A donor in a flat parabolic dot

The confinement has ω_x = 0.25 and ω_y = 1. In effective atomic units and without spin, H = ½p² + 0.03125x² + ½y² − 1/r. Enclose E, the lowest level with even parity under x → −x and even parity under y → −y, in the 2D continuum.

Bounds, including intermediate ones, are rounded outwards (lower ones down, upper ones up), and each ε up to which W ≥ 0 is proved is rounded down. Gaps and percentages come from the printed numbers.

Expanded, H = H₀ − 1/r with H₀ = ½p² + 0.03125x² + ½y². Its normal modes have Ω = 0.25 along x; Ω = 1 along y. So its spectrum in the sector starts at E₀ = 0.625.

Dropping the harmonic terms leaves the Coulomb level n = 1/2, so E ≥ −2. Giving 0.485p² to the attraction puts its level n = 1/2 at −2/0.97. Then H₀ − 0.485p² starts at 0.625·√0.03 ≥ 0.108. Together, E ≥ −1.954. From above, the trial function e^(−λr) with n, abs(m) = 1/2, 0 has ⟨H⟩ = 0.5λ² − 2λ + (51/128)/λ², and λ = 2.1 gives E ≤ −1.904.

To prove E ≥ ε, show that H − ε has no negative eigenvalue. For a share t of the kinetic energy, write H − ε = [t(p² + λ²)/2 − 1/r] + W. The bracket is diagonal in the Sturmians, which are Coulomb functions with the common exponent λ and ⟨1/r⟩ = 1. Its entries are tλn − 1, with n = radial nodes + |m| + ½, so only the first few are negative. If W ≥ 0, then W ≥ WP(PWP)⁻¹PW for any projector P (Aronszajn), and with P on a few Sturmians that leaves a finite matrix. For one function φ, with w = ⟨s, Wφ⟩ on each Sturmian s, the determinant changes sign, so that one negative eigenvalue is lifted, if ⟨φ, Wφ⟩ + Σw²/(tλn − 1) < 0. Sturmians left out of a table have w = 0.

Take t = 0.879, λ = 2.2 and ε = −1.912. Then H₀ − 0.4395p² starts at 0.625·√0.121 ≥ 0.21740. That is at least ε + tλ²/2 = 0.21518, so W ≥ 0. For the single Sturmian φ with n, abs(m) = 1/2, 0,
  Wφ = [0.1331/r − 0.508 + 0.03125x² + ½y²]φ.
The table has each operator's element between s and φ at λ = 1. By scaling, w is their sum with the weights −0.508/2.2 ≈ −0.23091, 0.03125/2.2³ ≈ 0.0029348 and 0.5/2.2³ ≈ 0.046957, plus 0.1331 for s = φ.
s (n, abs(m)) | overlap | x² | y² | w | tλn − 1 | w²/(tλn − 1)
1/2, 0 | 1/2 | 3/8 | 3/8 | 0.03635 | −0.0331 | −0.03992
3/2, 0 | −1/2 | −9/8 | −9/8 | 0.05933 | 1.9007 | 0.001852
5/2, 0 | 0 | 9/8 | 9/8 | 0.05613 | 3.8345 | 8.216e-4
5/2, 2 | 0 | 5√3/8 | −5√3/8 | −0.04766 | 3.8345 | 5.924e-4
7/2, 0 | 0 | −3/8 | −3/8 | −0.01871 | 5.7683 | 6.1e-5
7/2, 2 | 0 | −√15/8 | √15/8 | 0.02131 | 5.7683 | 7.9e-5
The last column and ⟨φ, Wφ⟩ = 0.03635 add up to −1.6e-4 < 0. That lifts the bracket's only negative entry, so E ≥ −1.912.

Now P takes all Sturmians with n ≤ N. The upper bound is Rayleigh–Ritz's in the same shells, with its own λ, and both are checked in interval arithmetic.
N | functions | λ | t | lower | upper | gap/binding | seconds, given λ
1/2 | 1 | 2.2 | 0.879 | −1.91141 | −1.9046 | 0.0027 | 0.01
3/2 | 2 | 2.1 | 0.937 | −1.91118 | −1.9080 | 0.0013 | 0.01
5/2 | 4 | 2.2 | 0.879 | −1.910668 | −1.91046 | 8.2e-5 | 0.01
9/2 | 9 | 2.5 | 0.7176 | −1.9106317 | −1.9106242 | 3.0e-6 | 0.02
13/2 | 16 | 2.5 | 0.71 | −1.91062851 | −1.91062824 | 1.1e-7 | 0.009
The binding energy obeys 2.53562824 ≤ E₀ − E ≤ 2.53562851, and relative gaps use its lower end. The earlier lower bounds fall short of the best upper one by 3.5% (free atom), 1.7% (shared kinetic energy) and 0.054% (one-function projection).

Perturbation theory from −2 adds 51/512 at first order, and −0.01096 (|m| = 0) and −0.004560 (|m| = 2) at second order. Its total, −1.91591, is below the best lower bound by 0.21% of the binding energy.

At N = 5/2 and λ = 2.2, a small t leaves more Sturmians with tλn < 1, and a large t makes W ≥ 0 fail sooner:
t | 1/(tλ) | W ≥ 0 is proved up to ε = | lower
0.09 | 5.05 | 0.378 | none found
0.2 | 2.27 | 0.075 | −1.9134
0.5 | 0.909 | −0.769 | −1.91101
0.879 | 0.517 | −1.910 | −1.910668
0.93 | 0.489 | −2.086 | −2.086

The best Ritz function's moments (uncertified), with the first trial's in brackets, are ⟨1/r⟩ ≈ 4.15 (4.20), ⟨x²⟩ ≈ 0.173 (0.170) and ⟨y²⟩ ≈ 0.153 (0.170). The weights of abs(m) = 0 and 2 are 0.99937 and 6.3e-4.

Other levels, bounded the same way:
sector | level | lower | upper | level − E ≥ | ≤
odd in x, even in y | 1 | 0.2651 | 0.2652 | 2.1757 | 2.1759
even in x, odd in y | 1 | 0.7979 | 0.7980 | 2.7085 | 2.7087
odd in x, odd in y | 1 | 1.3957 | 1.3958 | 3.3063 | 3.3065

Varying a factor on the confining frequencies:
factor | E₀ | binding at least | at most
0.3 | 0.1875 | 2.1786 | 2.1787
0.7 | 0.4375 | 2.3915 | 2.3917
1 | 0.625 | 2.5356 | 2.5357
1.4 | 0.875 | 2.7111 | 2.7113